A separable force with a repulsive part

(a) An s wave u(r), with u(0) = 0, has the energy ∫u′² − g(∫Au)² + h(∫Bu)², where A = e^(−r/2), B = e^(−4r), g = 4 and h = 24. Enclose its lowest energy E₀.
(b) As in (a), with g = 36.
(c) As in (a), with g = 60.

Bounds are rounded outwards (lower ones down, upper ones up), and the test's values are rounded towards 1. Gaps and percentages come from the rounded numbers as printed.

(a) Dropping both positive terms, E₀ ≥ −g∫A² = −4(1) = −4. To keep the kinetic energy, let [·, ·] be the form of the inverse of κ² − d²/dr², so that [e^(−ar), e^(−br)] = 1/((a + b)(a + κ)(b + κ)). By Cauchy–Schwarz, E₀ ≥ −κ² exactly when g([A, A] − [A, B]²/(1/h + [B, B])) ≤ 1.

Without the repulsion, κ = 5/3 passes, as g[A, A] = 4(36/169) = 144/169 ≤ 1. So E₀ ≥ −25/9.

At κ = 3/2, [A, A] = 1/4, [A, B] = 2/99 and [B, B] = 1/242. The test gives 4(1/4 − (2/99)²/(133/2904)) ≤ 0.965, so E₀ ≥ −9/4.

At κ = 7/5, [A, A] = 100/361, [A, B] = 100/4617 and [B, B] = 25/5832. The test gives 4(100/361 − (100/4617)²/(67/1458)) ≥ 1.067, so E₀ < −49/25.

So −2.250 ≤ E₀ ≤ −1.960, a gap of 14% of the binding energy. Numerically (uncertified) E₀ ≈ −2.1421. On the same scale the lower bounds −4.000, −2.778 and −2.250 miss it by 87%, 30% and 5.0%, and the upper by 8.5%.

(b) Dropping both positive terms, E₀ ≥ −g∫A² = −36(1) = −36.

Without the repulsion, κ = 6 passes, as g[A, A] = 36(4/169) = 144/169 ≤ 1. So E₀ ≥ −36.

At κ = 11/2, [A, A] = 1/36, [A, B] = 2/513 and [B, B] = 1/722. The test gives 36(1/36 − (2/513)²/(373/8664)) ≤ 0.988, so E₀ ≥ −121/4.

At κ = 16/3, [A, A] = 36/1225, [A, B] = 1/245 and [B, B] = 9/6272. The test gives 36(36/1225 − (1/245)²/(811/18816)) ≥ 1.044, so E₀ < −256/9.

So −30.25 ≤ E₀ ≤ −28.44, a gap of 6.1% of the binding energy. Numerically (uncertified) E₀ ≈ −29.827. On the same scale the lower bounds −36.00, −36.00 and −30.25 miss it by 21%, 21% and 1.4%, and the upper by 4.7%.

(c) Dropping both positive terms, E₀ ≥ −g∫A² = −60(1) = −60.

Without the repulsion, κ = 8 passes, as g[A, A] = 60(4/289) = 240/289 ≤ 1. So E₀ ≥ −64.

At κ = 15/2, [A, A] = 1/64, [A, B] = 1/414 and [B, B] = 1/1058. The test gives 60(1/64 − (1/414)²/(541/12696)) ≤ 0.93, so E₀ ≥ −225/4.

At κ = 7, [A, A] = 4/225, [A, B] = 4/1485 and [B, B] = 1/968. The test gives 60(4/225 − (4/1485)²/(31/726)) ≥ 1.056, so E₀ < −49.

So −56.3 ≤ E₀ ≤ −49.0, a gap of 14% of the binding energy. Numerically (uncertified) E₀ ≈ −51.99. On the same scale the lower bounds −60.0, −64.0 and −56.3 miss it by 15%, 23% and 8.3%, and the upper by 5.8%.